Replacing the long-range repulsion in a 12-dot piece of the triangular lattice by a short-range lower bound

The dots, with one orbital each, lie on a triangular grid:

           1
 2   3   4
   5   6   7   8
 9  10      11  12

The 19 nearest-neighbour bonds are 2–3–4, 5–6–7–8, 9–10, 11–12, 1–4, 2–5, 3–5, 3–6, 4–6, 4–7, 5–9, 5–10, 6–10, 7–11, 8–11 and 8–12. The Hamiltonian is H = −t Σ hᵢⱼ + U Σ nᵢ↑nᵢ↓ + Σ Vᵢⱼnᵢnⱼ, where hᵢⱼ = Σσ (c†ᵢσ cⱼσ + h.c.) hops along a bond. Here t = 1 and U = 20, so energies are in units of t. The last sum has each pair of dots once. At r spacings apart, Vᵢⱼ is 8/r rounded to 0.01.

E₀ is the lowest energy of this finite extended Hubbard model with four electrons. How much of the repulsion can a short-range model keep, while staying below it as an operator?

Bounds are rounded outwards (lower ones down, upper ones up), and the uniform repulsion W is rounded down. Errors come from the printed numbers.

Up to one-body terms the repulsion is ½Σᵢⱼ Vᵢⱼnᵢnⱼ, with Vᵢᵢ = U. Some of its rows are:
dot 1: 20.00, 3.02, 4.62, 8.00, 3.02, 4.00, 4.62, 4.00, 2.22, 2.67, 3.02, 2.67
dot 2: 3.02, 20.00, 8.00, 4.00, 8.00, 4.62, 3.02, 2.22, 4.62, 4.00, 2.31, 1.84
dot 3: 4.62, 8.00, 20.00, 8.00, 8.00, 8.00, 4.62, 3.02, 4.00, 4.62, 3.02, 2.31
dot 4: 8.00, 4.00, 8.00, 20.00, 4.62, 8.00, 8.00, 4.62, 3.02, 4.00, 4.00, 3.02
dot 5: 3.02, 8.00, 8.00, 4.62, 20.00, 8.00, 4.00, 2.67, 8.00, 8.00, 3.02, 2.22
dot 6: 4.00, 4.62, 8.00, 8.00, 8.00, 20.00, 8.00, 4.00, 4.62, 8.00, 4.62, 3.02

Put xᵢ = nᵢ − ρᵢ, with ρ = (0.9, 0.61, 0.2, 0.11, 0.18, 0.1, 0.04, 0.17, 0.58, 0.3, 0.19, 0.62) rounded from the density of H's numerical ground state and adjusted so that Σxᵢ = 0; all eigenvalues below are on such neutral vectors. If V − W is positive semidefinite on them, dropping ½x·(V − W)x can only lower the energy. This is Onsager's argument, and it leaves the repulsion W and a one-body potential. The simpler model's ground state, tried in the full H, also gives an upper bound. A uniform on-site W can be as large as V's least eigenvalue, 8.815, whose charge pattern is (0.08, −0.19, 0.36, −0.29, 0.12, −0.45, 0.57, −0.25, −0.10, 0.18, −0.24, 0.20). With W = 8.81, the dropped term's mean in H's numerical ground state is spread over V's eigenvectors as follows.

eigenvalue v | ⟨x²⟩ along it | ½(v − 8.81)⟨x²⟩
8.815 | 0.1540 | 0.0004
9.277 | 0.1842 | 0.043
10.389 | 0.2065 | 0.163
10.648 | 0.2879 | 0.265
11.723 | 0.2555 | 0.372
12.015 | 0.2605 | 0.417
13.382 | 0.2559 | 0.585
17.104 | 0.1022 | 0.424
18.732 | 0.1224 | 0.607
23.487 | 0.0440 | 0.323
32.034 | 0.0095 | 0.110

A small semidefinite program then chooses, for each of three ranges, a W that is positive semidefinite on neutral vectors and makes that mean nearly least, and V − W ⪰ 0 is checked exactly after rounding. The longest-ranged W is not shown. The table has each entry where some W isn't 0.

dot or pair | V | W on-site | W up to one bond
1 | 20.00 | 13.49 | 13.80
2 | 20.00 | 11.39 | 15.24
3 | 20.00 | 9.99 | 14.20
4 | 20.00 | 7.10 | 11.70
5 | 20.00 | 9.54 | 14.33
6 | 20.00 | 6.65 | 13.66
7 | 20.00 | 0.93 | 13.01
8 | 20.00 | 11.32 | 14.71
9 | 20.00 | 11.30 | 15.08
10 | 20.00 | 10.60 | 14.98
11 | 20.00 | 11.47 | 13.38
12 | 20.00 | 11.13 | 16.44
1–4 | 8.00 | 0 | 1.39
2–3 | 8.00 | 0 | 3.52
2–5 | 8.00 | 0 | 3.06
3–4 | 8.00 | 0 | 1.94
3–5 | 8.00 | 0 | 2.88
3–6 | 8.00 | 0 | 2.67
4–6 | 8.00 | 0 | 2.25
4–7 | 8.00 | 0 | 2.14
5–6 | 8.00 | 0 | 2.63
5–9 | 8.00 | 0 | 3.16
5–10 | 8.00 | 0 | 3.23
6–7 | 8.00 | 0 | 2.65
6–10 | 8.00 | 0 | 2.79
7–8 | 8.00 | 0 | 2.33
7–11 | 8.00 | 0 | 1.78
8–11 | 8.00 | 0 | 2.54
8–12 | 8.00 | 0 | 3.84
9–10 | 8.00 | 0 | 3.74
11–12 | 8.00 | 0 | 3.39

Each interacting model's energy is certified by Cholesky factorization in every spin sector, in about 2.1 s. The best determinant found, with Sᶻ = 1, gives 12.629, which is 0.236 above the last row's upper bound. Errors are measured from that bound, as shares of this correlation energy.

W | largest eigenvalue of V − W | dropped term's mean in H's state | Σ⟨nᵢ↑nᵢ↓⟩ in the simpler model | E₀ ≥ | E₀ ≤ | lower bound's error
none (Hartree) | 32.03 | 11.603 | 0.65 | −17.279 | 34.001 | 12573%
uniform on-site | 23.22 | 3.309 | 0.08 | 4.659 | 18.290 | 3277%
on-site | 22.30 | 1.777 | 0.60 | 4.101 | 31.276 | 3514%
up to one bond | 9.71 | 0.559 | 0.01 | 11.707 | 12.694 | 291%
up to two bonds | 4.30 | 0.228 | 0.01 | 12.146 | 12.418 | 105%
all of V | 0.00 | 0.000 | 0.01 | 12.392 | 12.393 | –

A lower bound loses the dropped mean plus whatever the simpler model gains by relaxing: in the row “on-site”, 1.777 + 6.515 = 8.292. Cutting V off in the fluctuations x, while keeping the one-body potential, isn't safe. Taking U alone or U and the bonds' Vᵢⱼ as W leaves least eigenvalues of −11.19 and −11.46 in V − W, and gives energies of about 17.241 and 12.547, both above E₀.